Lowest level of a quantum-well structure with 150 meV barriers

In this cross-section the outer rectangles reach to infinity. The inner columns are 5, 4 and 3 nm wide, and the inner rows, from the top, 8, 3 and 8 nm high.

  1    2   [3]   4    5
  6   [7]  [8]  [9] [10]
 11   12  [13] [14]  15
 16  [17] [18] [19] [20]
 21   22   23   24   25

Brackets mark the well material, with V = 0 and effective mass m = 0.067. Elsewhere V = 150 meV and m = 0.084. Bound the lowest level E of −∇·c∇ + V in the plane, where c = (38.1/m) meV·nm², and its binding energy below the continuum of the quantum wells. Then bound the probabilities of some well-occupied rectangles.

Bounds, including those on the binding energy and probabilities, are rounded outwards (lower ones down, upper ones up). Gaps, binding energies and the probabilities' ranges come from the printed bounds.

In meV and nm, c = 568.7 in the well and 453.6 outside. Motion along any one column or row costs at least that line's one-dimensional lowest level ε.

line | well widths | ε ≥
column 1, 6, 11, 16, 21 | no well | 150
column 2, 7, 12, 17, 22 | 8 nm and 8 nm | 31.6
column 3, 8, 13, 18, 23 | unbounded | 0
column 4, 9, 14, 19, 24 | 19 nm | 10.2
column 5, 10, 15, 20, 25 | 8 nm and 8 nm | 31.6
row 1, 2, 3, 4, 5 | 4 nm | 75.2
row 6, 7, 8, 9, 10 | unbounded | 0
row 11, 12, 13, 14, 15 | 7 nm | 42.5
row 16, 17, 18, 19, 20 | unbounded | 0
row 21, 22, 23, 24, 25 | no well | 150

The outermost lines put the continuum's edge between 31.6021 and 31.6022. With ε as the potential along the other axis, and the smaller c throughout, the adiabatic bound is E ≥ 22.1 by columns and 16.9 by rows. Hard walls around an 8 nm strip give E ≤ 568.7×π²/64 ≤ 87.8, too high to show binding.

Hersch's method gives each shared border its own number p, and adds p∫ψ² over that border to the energy on one side and −p∫ψ² on the other, which changes nothing in total. Each rectangle then separates into intervals with these Robin coefficients at their ends (c∂ψ/∂n + pψ = 0), and E is at least the lowest rectangle's level. The table gives each interval's two coefficients and its ground state, with rounded constants and coordinates measured within the rectangle, and adds up the exact levels, each rounded down.

rectangle | x ends: ground state | y ends: ground state | level ≥
1 | (open, −160): exp(0.353x) | (−172, open): exp(−0.379y) | 150 − 56.5 − 65.3 = 28.2
2 | (160, −148): sinh(0.325x + 1.6) | (−184, open): exp(−0.406y) | 150 − 48.0 − 74.7 = 27.3
3 | (148, 120): cos(0.318x − 0.69) | (−132, open): exp(−0.232y) | 57.4 − 30.7 = 26.7
4 | (−120, 26): cosh(0.324(3−x) + 0.18) | (−184, open): exp(−0.406y) | 150 − 47.5 − 74.7 = 27.8
5 | (−26, open): exp(−0.0573x) | (−234, open): exp(−0.516y) | 150 − 1.5 − 120.8 = 27.7
6 | (open, −256): exp(0.564x) | (100, 172): sin(0.226(8−y) + 0.54) | 150 − 144.5 + 23.1 = 28.6
7 | (256, −76): sin(0.0453x + 0.10) | (104, 184): sin(0.213(8−y) + 0.58) | 1.1 + 25.6 = 26.7
8 | (76, 0): cos(0.168(4−x)) | (6, 132): sin(0.139(8−y) + 0.54) | 16.0 + 10.9 = 26.9
9 | (0, 46): cos(0.158x) | (6, 184): sin(0.151(8−y) + 0.44) | 14.1 + 12.9 = 27.0
10 | (−46, open): exp(−0.0809x) | (136, 234): sin(0.232(8−y) + 0.51) | −3.8 + 30.6 = 26.8
11 | (open, −158): exp(0.348x) | (−80, −100): cosh(0.384y − 0.50) | 150 − 55.1 − 66.8 = 28.1
12 | (158, −154): sinh(0.339x + 2.2) | (−86, −104): cosh(0.395y − 0.52) | 150 − 52.2 − 70.9 = 26.9
13 | (154, −2): cos(0.219x − 0.89) | (6, −6): exp(0.0106y) | 27.2 − 0.1 = 27.1
14 | (2, 94): cos(0.220x − 0.016) | (4, −6): cosh(0.0354y + 0.20) | 27.5 − 0.8 = 26.7
15 | (−94, open): exp(−0.207x) | (−130, −136): cosh(0.477y − 0.69) | 150 − 19.5 − 103.4 = 27.1
16 | (open, −254): exp(0.560x) | (158, 80): sin(0.214y + 0.55) | 150 − 142.3 + 20.7 = 28.4
17 | (254, −76): sin(0.0437x + 0.097) | (246, 86): sin(0.215y + 0.46) | 1.0 + 26.3 = 27.3
18 | (76, −4): cos(0.162x − 0.69) | (240, −6): sin(0.146y + 0.33) | 14.8 + 12.0 = 26.8
19 | (4, 42): cos(0.159x − 0.044) | (244, −4): sin(0.149y + 0.33) | 14.4 + 12.5 = 26.9
20 | (−42, open): exp(−0.0739x) | (234, 130): sin(0.230y + 0.51) | −3.2 + 30.1 = 26.9
21 | (open, −174): exp(0.384x) | (open, −158): exp(0.348y) | 150 − 66.8 − 55.1 = 28.1
22 | (174, −30): sin(0.157x + 0.39) | (open, −246): exp(0.542y) | 150 + 11.1 − 133.5 = 27.6
23 | (30, −6): cos(0.107x − 0.55) | (open, −240): exp(0.529y) | 150 + 5.2 − 127.0 = 28.2
24 | (6, 20): cos(0.136x − 0.097) | (open, −244): exp(0.538y) | 150 + 8.4 − 131.3 = 27.1
25 | (−20, open): exp(−0.0441x) | (open, −234): exp(0.516y) | 150 − 0.9 − 120.8 = 28.3

Hence E ≥ 26.7, set by rectangles 3, 7 and 14. Subdividing tightens this. Each row below uses the optimal p on its grid for the lower bound, and Rayleigh–Ritz with piecewise biquadratic functions for the upper one. Those end in exponential tails.

parts per inner side | per open side | numbers p | lower | upper | gap/binding | time
1 | 1 | 40 | 27.03 | 28.62 | 41% | 9 ms
2 | 2 | 180 | 27.50 | 27.82 | 8.2% | 20 ms
4 | 4 | 760 | 27.650 | 27.714 | 1.6% | 70 ms
8 | 8 | 3120 | 27.691 | 27.708 | 0.44% | 0.3 s
16 | 17 | 13284 | 27.7029 | 27.7070 | 0.11% | 2.1 s

It binds by 3.8951 to 3.8993 meV (the table divides by the first), where the adiabatic bound allows 9.6 and the certificate 5.0.

Add a potential ±v where the ground state has probability P. As a trial state it gives E(±v) ≤ E ± vP, so with E ≤ 27.7070, Hersch's lower bounds on E(+v) and E(−v) confine P.

place | v | E(+v) ≥ | E(−v) ≥ | proved range of P | best trial state
10 | 1 | 27.8576 | 27.5125 | 15.0% to 19.5% | 17.3%
20 | 1 | 27.8364 | 27.5340 | 12.9% to 17.3% | 15.1%
8 | 2 | 27.9328 | 27.4363 | 11.2% to 13.6% | 12.4%
9 | 2 | 27.8876 | 27.4876 | 9.0% to 11.0% | 10.0%
the barrier | 5 | 28.0563 | 27.3150 | 6.9% to 7.9% | 7.4%